How densely can fermions fill a Landau level with some angular momenta forbidden?

Fermions with two flavours occupy one Landau level of the infinite plane, with magnetic length 1, and m is a pair's relative angular momentum. We bound the greatest filling ν, in particles per flux quantum, at which (a) no pair has m = 1, 2 or 3; (b) no pair has m = 0, 1, 4 or 5.

Ceilings on ν are rounded up, and ratios come from the printed numbers.

The guiding centres Rⱼ have a structure factor s = ⟨|Σⱼ exp(ik·Rⱼ)|²⟩/N ≥ 0, averaged over angles and without the mean density's peak. Write x = k² and [f] = ∫s f exp(−x/2) dx. A particle has on average aₘ = 2ν − 2(−1)ᵐ + [Lₘ] ≥ 0 partners of relative angular momentum m, with Laguerre's Lₘ(x). Swapping a pair's flavours gives −(−1)ᵐ, so the SU(2) generators' structure factor, also nonnegative, has moments [Lₘ]′ = 3 − (3/2)aₘ for even m and −3 + (1/2)aₘ for odd m. A nonnegative function has a nonnegative moment, and adding amplitudes until only ν is left caps ν. Interval arithmetic proves each inequality for all x ≥ 0.

(a) a₁ = a₂ = a₃ = 0. Halperin's state, with powers 5 (like) and 4 (unlike), reaches ν = 2/9.
W = 0.453L₀ + 0.241L₁ + 0.176L₂ + 0.0905L₃ + 0.0405L₄ = 1.001 − 1.0265x + 0.6905x²/2 − 0.2525x³/6 + 0.0405x⁴/24 ≥ 0
Y = 0.302L₀ + 0.166L₁ + 0.1L₂ + 0.045L₃ + 0.027L₄ = 0.64 − 0.609x + 0.397x²/2 − 0.153x³/6 + 0.027x⁴/24 ≥ 0

x | 0.5 | 1 | 2.4 | 2.8 | 4 | 8.7 | 10.2 | 15
W | 0.569 | 0.279 | 0.0003 | 0.013 | 0.158 | 0.158 | 0.057 | 6.683
Y | 0.382 | 0.205 | 0.007 | 0.0004 | 0.036 | 0.019 | 0.197 | 7.058

So 0 ≤ [W] + [Y]′ = 1.33 − 2.002ν, and ν ≤ 0.6644.

(b) a₀ = a₁ = a₄ = a₅ = 0. Halperin's state, with powers 7 (like) and 6 (unlike), reaches ν = 2/13.
W = 0.742L₀ + 0.2305L₁ + 0.0495L₂ − 0.006L₃ − 0.01L₄ − 0.0065L₅ = 0.9995 − 0.239x − 0.0935x²/2 + 0.111x³/6 − 0.0425x⁴/24 + 0.0065x⁵/120 ≥ 0
Y = 0.052L₀ + 0.013L₁ + 0.033L₂ + 0.012L₃ + 0.002L₄ − 0.001L₅ = 0.111 − 0.118x + 0.071x²/2 − 0.01x³/6 − 0.003x⁴/24 + 0.001x⁵/120 ≥ 0

x | 0.5 | 1 | 2 | 4 | 5.6 | 7 | 13.2 | 17.9
W | 0.871 | 0.731 | 0.456 | 0.082 | 0.001 | 0.040 | 0.194 | 5.588
Y | 0.061 | 0.027 | 0.002 | 0.077 | 0.194 | 0.293 | 0.450 | 2.295

So 0 ≤ [W] + [Y]′ = 1.316 − 1.999ν, and ν ≤ 0.6584.

Optimized ceilings on ν follow, first from the pair constraints up to a given m, and last with one group of them left out.

Constraints | (a) | (b) | Time
m ≤ 3 | 0.9622 | – | 0.03 s
m ≤ 5 | 0.6603 | 0.6510 | 0.04 s
m ≤ 7 | 0.6432 | 0.6293 | 0.07 s
m ≤ 11 | 0.6240 | 0.6186 | 0.08 s
m ≤ 15 | 0.6208 | 0.6156 | 0.2 s
m ≤ 19 | 0.6207 | 0.6140 | 0.2 s
m ≤ 18 without aₘ ≥ 0 | 0.6359 | 0.6376 | –
m ≤ 19 without the flavour channel | none found | 0.6922 | –

So the greatest filling lies (a) between 2/9 and 0.6207, a ratio of 2.79; (b) between 2/13 and 0.6140, a ratio of 3.99. With pair constraints alone, the relaxations' optima begin with these uncertified amplitudes, where 0 means under 0.0005:

m | 0 | 1 | 2 | 3 | 4 | 5 | 6 | 7 | 8 | 9
(a) aₘ | 1.28 | 0 | 0 | 0 | 0.44 | 6.89 | 1.63 | 2.26 | 0 | 0
(b) aₘ | 0 | 0 | 3.01 | 2.81 | 0 | 0 | 0 | 2.96 | 0 | 2.41